Ground-state bootstrap of a Kerr oscillator with two- and four-photon driving

A bosonic mode a has, with no cut-off on the number of quanta,
  H = a†²a² − 6a†a − 0.25(a†² + a²) − 0.25(a†⁴ + a⁴).
Bound its lowest eigenvalue E₀ on both sides.

Bounds, including derived ones, are rounded outwards (lower ones down, upper ones up). Widths and growth factors come from the printed numbers, and keep two significant digits.

Means are taken in a ground state, averaged over a → −a and complex conjugation, so they are real. The equation of motion is
  [a, H] = −a†³ + 2a†a² − 0.5a† − 6a
For y(m, n) = ⟨a†ᵐaⁿ⟩, stationarity is the recursion
  n y(m + 3, n − 1) + 2(m − n) y(m + 1, n + 1) − m y(m − 1, n + 3) + 1.5n(n − 1) y(m + 2, n − 2) + 0.5n y(m + 1, n − 1) + (m − n)(m + n − 7) y(m, n) − 0.5m y(m − 1, n + 1) − 1.5m(m − 1) y(m − 2, n + 2) + n(n − 2)(n − 1) y(m + 1, n − 3) + 0.25n(n − 1) y(m, n − 2) − 0.25m(m − 1) y(m − 2, n) − m(m − 2)(m − 1) y(m − 3, n + 1) + 0.25n(n − 3)(n − 2)(n − 1) y(m, n − 4) − 0.25m(m − 3)(m − 2)(m − 1) y(m − 4, n) = 0
Some of its first cases, as ⟨[O, H]⟩ = 0, are
  O = a²: 2⟨a†a³⟩ − 13⟨a²⟩ − ⟨a†a⟩ − 0.5 = 0
  O = a†a³: ⟨a⁶⟩ + ⟨a†²a⁴⟩ + 0.5⟨a⁴⟩ − 15⟨a†a³⟩ − 1.5⟨a†²a²⟩ − 6⟨a²⟩ − 1.5⟨a†a⟩ = 0
  O = a⁴: 8⟨a†a⁵⟩ − 4⟨a†³a³⟩ − 12⟨a⁴⟩ − 2⟨a†a³⟩ − 18⟨a†²a²⟩ − 3⟨a²⟩ − 24⟨a†a⟩ − 6 = 0
  O = a†a⁵: ⟨a⁸⟩ + 8⟨a†²a⁶⟩ − 5⟨a†⁴a⁴⟩ + 0.5⟨a⁶⟩ − 4⟨a†a⁵⟩ − 2.5⟨a†²a⁴⟩ − 30⟨a†³a³⟩ − 5⟨a†a³⟩ − 60⟨a†²a²⟩ − 30⟨a†a⟩ = 0
No operator lowers the ground energy, so ⟨O†[H, O]⟩ ≥ 0:
  O = a: ⟨a⁴⟩ − 2⟨a†²a²⟩ + 0.5⟨a²⟩ + 6⟨a†a⟩ ≥ 0
  O = a†: −⟨a⁴⟩ + 2⟨a†²a²⟩ − 0.5⟨a²⟩ − 2⟨a†a⟩ − 6 ≥ 0
  O = a†a: 4⟨a⁴⟩ + ⟨a²⟩ ≥ 0
  O = a²: 2⟨a†a⁵⟩ − 4⟨a†³a³⟩ + 3⟨a⁴⟩ + ⟨a†a³⟩ + 10⟨a†²a²⟩ + 0.5⟨a²⟩ ≥ 0
  O = a†²: −2⟨a†a⁵⟩ + 4⟨a†³a³⟩ − 7⟨a⁴⟩ − ⟨a†a³⟩ + 14⟨a†²a²⟩ − 2.5⟨a²⟩ − 16⟨a†a⟩ − 20 ≥ 0

For a short certificate, H equals −28.4 + v†Gv, where the positive pivots of G's Gaussian elimination show that it is a sum of squares:
  v = (a², a†a, a†², 1), G = [0.32, 0.12, −0.25, −0.94; 0.12, 0.48, −0.12, −3.64; −0.25, −0.12, 0.2, 0.93; −0.94, −3.64, 0.93, 28], pivots ≈ 0.32, 0.44, 0.0031, 0.39
So E₀ ≥ −28.4.

By themselves, squares O†O with O above degree 2 add nothing, since their leading terms can't cancel. They count in the rows that impose both ⟨O†O⟩ ≥ 0 and ⟨O†[H, O]⟩ ≥ 0. The table has the least and greatest ⟨H⟩ that the constraints allow, for all O up to a degree, from exactly checked semidefinite duals. The width between them is relative to 0.982, the best upper bound's gain over the best coherent state, whose energy is about −21.125.

constraints | free moments | lower | upper | width | seconds
squares only | 5 | −27.747 | none | — | 0.01
both, degree 2 | 6 | −27.747 | −4.374 | 24 | 0.03
both, degree 3 | 8 | −25.160 | −7.709 | 18 | 0.04
both, degree 4 | 10 | −22.151 | −10.113 | 12 | 0.07
both, degree 5 | 12 | −22.1090 | −16.003 | 6.2 | 0.1
both, degree 6 | 14 | −22.107128 | −21.941 | 0.17 | 0.1
both, degree 7 | 16 | −22.1070453 | −22.059 | 0.049 | 0.3
both, degree 8 | 18 | −22.107044132 | −22.1036 | 0.0035 | 0.5
both, degree 9 | 20 | −22.107044132 | −22.107044120 | 1.2×10⁻⁸ | 1

A trial state with 70 oscillator states gives E₀ ≤ −22.107044131. With constraints left out at degree 8, and a looser tolerance that alone can cost up to 10⁻⁸, each bound's distance from the opposite end of the best interval, [−22.107044132, −22.107044131], grows by the factor in brackets:

restriction | lower | upper
O above degree 2 only annihilates | −25.646 (×3.5×10⁹) | −5.156 (×4900)
O above degree 2 has at most one creation operator | −25.342 (×3.2×10⁹) | −7.901 (×4100)
⟨O†[H, O]⟩ ≥ 0 only to degree 7, stationarity kept | −22.107044137 (×6.0) | −22.1036 (×1.0)
⟨O†O⟩ only to degree 7 | −22.107044138 (×7.0) | −22.0991 (×2.3)

With ⟨H⟩ at most the trial state's energy, the constraints bound other means, beside uncertified values.

mean of | certified at degree 8 | an optimum with squares only
a†a | [6.56626, 6.56627] | 7.50
a†²a² | [45.58369, 45.58370] | 49.01
a†² + a² | [13.24448, 13.24449] | 1.00

The best coherent state, rounded to a = 2.5, gives E₀ ≤ −21.093. The ratio ⟨a†²a²⟩/⟨a†a⟩² is in [1.0572, 1.0573], so the quanta are bunched. The variance of i(a† − a) is in [0.8880, 0.8881], below the vacuum's 1.